Handy–Bessis bounds for the potential −0.5/r − 5r² inside a hard wall at r = 2 (five dimensions, ℓ = 3)

A particle in five dimensions has H = ½p² + V(r) inside a hard wall at r = 2, with V = −0.5/r − 5r² and ħ = m = 1. Its angular momentum is ℓ = 3. Bound the lowest level of this sector, E₀.

Bounds, including derived ones, are rounded outwards (lower ones down, upper ones up). Widths and widening factors come from the printed numbers.

The reduced radial function u obeys −0.5u″ + Uu = Eu, with U = 10r⁻² − 0.5r⁻¹ − 5r², and vanishes at the origin like r⁵. The lowest state has no node, so μₜ = ∫rᵗ Gu dr, with G = r⁵, are the moments of a positive measure. For a test function Gh, (H − E)Gh = GR with
  R = −0.5h″ − 5r⁻¹h′ + (−5r² − 0.5r⁻¹ − E)h.
At E = E₀, ∫GRu dr = −σh(2), where σ = 0.5r⁵ |u′| at r = 2. Taking h = rᵗ gives
  −5μₜ₊₂ − Eμₜ − 0.5μₜ₋₁ − 0.5t(t + 9)μₜ₋₂ + σ·2ᵗ = 0
With μ₀ = 1, in terms of E, μ₁, μ₋₁ and μ₂,
  σ = E + 0.5μ₋₁ + 5μ₂
  μ₃ = −0.1 + 0.4E − 0.2Eμ₁ − 0.8μ₋₁ + 2μ₂
  μ₄ = −2.2 + 0.8E − 0.1μ₁ + 0.4μ₋₁ + 4μ₂ − 0.2Eμ₂
  μ₅ = 1.62E − 0.08E² − 3.6μ₁ + 0.04E²μ₁ + 0.8μ₋₁ + 0.16Eμ₋₁ + 7.9μ₂ − 0.4Eμ₂

Their Hankel matrix must be positive, also when weighted by 2r⁻¹ − 1. For instance,
  μ₁μ₃ − μ₂² = −0.1μ₁ + 0.4Eμ₁ − 0.2Eμ₁² + 2μ₁μ₂ − 0.8μ₁μ₋₁ − μ₂² ≥ 0
Where that fails, some h has R > 0 and is not negative at a wall, which the integral above forbids at E₀. At E = −6,
  h = r² − 60r + 116.6
  h′ = 2r − 60
  h″ = 2
  R = −5r⁴ + 300r³ − 577r² − 360.5r + 718.6 + 241.7r⁻¹
R is positive for 0 < r < 2, with minimum 9.9 at r ≈ 1.65. As h > 0 too, the local energy E + R/h exceeds E, and E₀ > −6 (Barta).
At E = −3.5,
  h = −r⁶ + 7.7r⁵ − 21.4r⁴ + 24.5r³ − 6.48r² − 8.455r + 6.8301
  h′ = −6r⁵ + 38.5r⁴ − 85.6r³ + 73.5r² − 12.96r − 8.455
  h″ = −30r⁴ + 154r³ − 256.8r² + 147r − 12.96
  R = 5r⁸ − 38.5r⁷ + 103.5r⁶ − 95.05r⁵ − 1.35r⁴ − 130.775r³ + 487.3195r² − 467.3525r + 99.41285 + 38.85995r⁻¹
R is positive for 0 < r < 2, with minimum 0.0011 at r ≈ 1.70. Also h > 0, so E₀ > −3.5.
At E = −3.1,
  h = −r⁴ − 10r³ + 67r² − 111r + 50.005
  h′ = −4r³ − 30r² + 134r − 111
  h″ = −12r² − 60r + 134
  R = 5r⁶ + 50r⁵ − 338.1r⁴ + 524.5r³ − 11.325r² − 197.6r − 526.4845 + 529.9975r⁻¹
R is positive for 0 < r < 2, with minimum 0.076 at r ≈ 1.80. Here h(2) = 0.005, and h changes sign at r ≈ 0.747 and just inside the wall. Kept only where h < 0, so that hR < 0, the test function is a trial state of energy below E, so E₀ < −3.1.
The table has the best bounds found as more moments are used, each with an exactly checked h. Diagonalization guides the search for E. The interval's width is relative to the first excitation energy in this sector, E₁ − E₀ ≈ 11.5.

moments up to | matrix size | E₀ | width | seconds
r² | 2 | none | — | 0.02
r⁴ | 3 | ≥ −5.2 | — | 0.03
r⁶ | 4 | [−3.84, −3.22] | 0.054 | 0.05
r⁸ | 5 | [−3.487, −3.440] | 0.0041 | 0.06
r¹⁰ | 6 | [−3.4501, −3.442] | 7.0×10⁻⁴ | 0.06
r¹² | 7 | [−3.44831, −3.44812] | 1.7×10⁻⁵ | 0.09
r¹⁴ | 8 | [−3.448206, −3.4481882] | 1.5×10⁻⁶ | 0.1
r¹⁶ | 9 | [−3.4481933, −3.4481922] | 9.6×10⁻⁸ | 0.1

With moments up to r⁶: leaving out the matrix weighted by 2r⁻¹ − 1 widens the interval to [−5.1, −3.21], by a factor of 3.0.

Let E* be the lowest level for ℓ = 4. With test functions r⁶ h, and now μₜ = ∫rᵗ r⁶ u dr and σ = 0.5r⁶ |u′| at r = 2,
  R = −0.5h″ − 6r⁻¹h′ + (−5r² − 0.5r⁻¹ − E)h
  −5μₜ₊₂ − Eμₜ − 0.5μₜ₋₁ − 0.5t(t + 11)μₜ₋₂ + σ·2ᵗ = 0
  σ = E + 0.5μ₋₁ + 5μ₂
  μ₃ = −0.1 + 0.4E − 0.2Eμ₁ − μ₋₁ + 2μ₂
  μ₄ = −2.6 + 0.8E − 0.1μ₁ + 0.4μ₋₁ + 4μ₂ − 0.2Eμ₂
At E = −2,
  h = r⁴ − 8.5r² − 3.2r + 24.401
  h′ = 4r³ − 17r − 3.2
  h″ = 12r² − 17
  R = −5r⁶ + 44.5r⁴ + 15.5r³ − 169.005r² − 2.15r + 160.902 + 6.9995r⁻¹
R is positive for 0 < r < 2, with minimum 0.015 at r ≈ 1.67. Also h > 0, so E* > −2.
At E = −1,
  h = r⁴ − 100r³ + 447r² − 592r + 180.005
  h′ = 4r³ − 300r² + 894r − 592
  h″ = 12r² − 600r + 894
  R = −5r⁶ + 500r⁵ − 2234r⁴ + 2859.5r³ − 433.025r² + 1284.5r − 5334.995 + 3461.9975r⁻¹
R is positive for 0 < r < 2, with minimum 0.088 at r ≈ 1.79. Here h(2) = 0.005, and h changes sign at r ≈ 0.431 and just inside the wall, so E* < −1.
Moments up to r¹⁶ put E* in [−1.3012484, −1.3012479], and E* − E₀ in [2.1469438, 2.1469454].